12 repelling beads joined by 11 springs into a star with arms of 1, 1, 3, 3 and 3 springs

Classical beads a to l move in a plane. Each of the springs ab, bc, cd, de, df, dg, dj, gh, hi, jk, kl has the energy r²/2, and each of the 66 pairs of beads adds 1/r², r being their distance. Springs can cross. Enclose the lowest energy E₀.

Bounds are rounded outwards (lower ones down, upper ones up), the best c down, and energies in other dimensions up. Unless stated otherwise, gaps come from the printed bounds.

For any w > 0, 1/r² ≥ m(w) − wr²/2 with m = √(2w), and equality at w = 2/r⁴. Giving each pair a weight w leaves Σ m(w) plus a quadratic form in the positions, with the matrix Ω = L − L(w), where L is the springs' graph Laplacian and L(w) that of the weights. So Ω ⪰ 0 proves E₀ ≥ Σ m(w).

Equal weights. The degrees are 1, 2, 2, 5, 1, 1, 2, 2, 1, 2, 2, 1, and det(λ − L) = λ(λ − 1)(λ − 3)(λ³ − 5λ² + 6λ − 1)²(λ³ − 8λ² + 12λ − 4). Its lowest nonzero root, 0.1981, must cover the eigenvalue 12w of L(w), so w = 0.0165 (rounded down) and E₀ ≥ 11.98.

Paths. There are 11, 16, 15, 15, 6, 3 pairs at graph distances D = 1, 2, 3, 4, 5, 6. Try w = c/D⁴. By Cauchy–Schwarz a pair's r² is at most D times the sum of r² along a shortest path, so it loads each spring there by c/D³, shared equally among such paths. The loads, divided by c, are
cd dg dj: 1 + 5/8 + 7/27 + 8/64 + 4/125 + 2/216 = 2.0505
de df: 1 + 4/8 + 3/27 + 3/64 = 1.658
bc gh jk: 1 + 2/8 + 5/27 + 6/64 + 4/125 + 2/216 = 1.5702
ab hi kl: 1 + 1/8 + 1/27 + 4/64 + 2/125 + 2/216 = 1.2498
Loads up to 1 keep Ω ⪰ 0, so c ≈ 0.4877. The unrounded c gives m ≈ 0.9876, 0.2469, 0.1097, 0.0617, 0.0395, 0.0274 and E₀ ≥ 17.70. Testing Ω directly allows c = 0.6122, for 19.83.

Free weights. E is convex in the Gram matrix of the beads, so its minimum in 11 dimensions is easy to find, and its unrounded distances give the best w, here rounded down.
pairs | D | r | w | m | r in 2D
ab hi kl | 1 | 1.255 | 0.807 | 1.2704 | 1.25–1.26
bc gh jk | 1 | 1.349 | 0.604 | 1.0991 | 1.36
cd dg dj | 1 | 1.532 | 0.363 | 0.8521 | 1.58–1.63
de df | 1 | 1.393 | 0.531 | 1.0305 | 1.38
ac gi jl | 2 | 2.603 | 0.0435 | 0.2950 | 2.61–2.62
bd dh dk | 2 | 2.880 | 0.029 | 0.2408 | 2.94–2.99
ce cf eg ej fg fj | 2 | 2.267 | 0.0757 | 0.3891 | 1.72–2.87
cg cj gj | 2 | 2.517 | 0.0498 | 0.3156 | 2.03–3.02
ef | 2 | 2.158 | 0.0922 | 0.4294 | 2.58
ad di dl | 3 | 4.134 | 0.00684 | 0.1170 | 4.19–4.24
be bf eh ek fh fk | 3 | 3.424 | 0.0145 | 0.1703 | 2.74–4.22
bg bj ch ck gk hj | 3 | 3.718 | 0.0104 | 0.1442 | 3.15–4.32
ae af ei el fi fl | 4 | 4.592 | 0.00449 | 0.0948 | 3.85–5.47
ag aj ci cl gl ij | 4 | 4.906 | 0.00345 | 0.0831 | 4.32–5.55
bh bk hk | 4 | 4.768 | 0.00387 | 0.0880 | 3.99–5.52
ah ak bi bl hl ik | 5 | 5.858 | 0.00169 | 0.0581 | 4.99–6.70
ai al il | 6 | 6.868 | 0.000898 | 0.0424 | 5.84–7.82
Ω has the diagonal 0.122, 0.499, 0.711, 2.741, 0.093, 0.093, 0.711, 0.499, 0.122, 0.711, 0.499, 0.122, and exact elimination finds only the positive pivots 0.122, 0.193, 0.141, 0.408, 0.002, 0.0009, 0.379, 0.213, 0.0005, 0.1, 0.005. So E₀ ≥ 21.08. Weights of 14 digits (0.01 s) give 21.09, and with the best of 150 descents in 2D,
21.09 ≤ E₀ ≤ 21.76.

Relative to the upper bound, the gap is 45% with equal weights, 19% with paths, 8.9% with the best c and 3.1% with free weights. The relaxed optimum spans 4 dimensions (numerically), with Σx² = 38.1, 38.1, 5.76, 2.33 along its principal axes. The trial has Σx² = 59.7, 30.4. Of the gap, from unrounded values, 0.8% is the quadratic form Ω, and the tangents lose 99.2%, led by the rows of ce (49.7%), be (14.0%) and cg (11.1%). The best energies found in 1D (33.03) and in 3D (21.22) obey the same bound.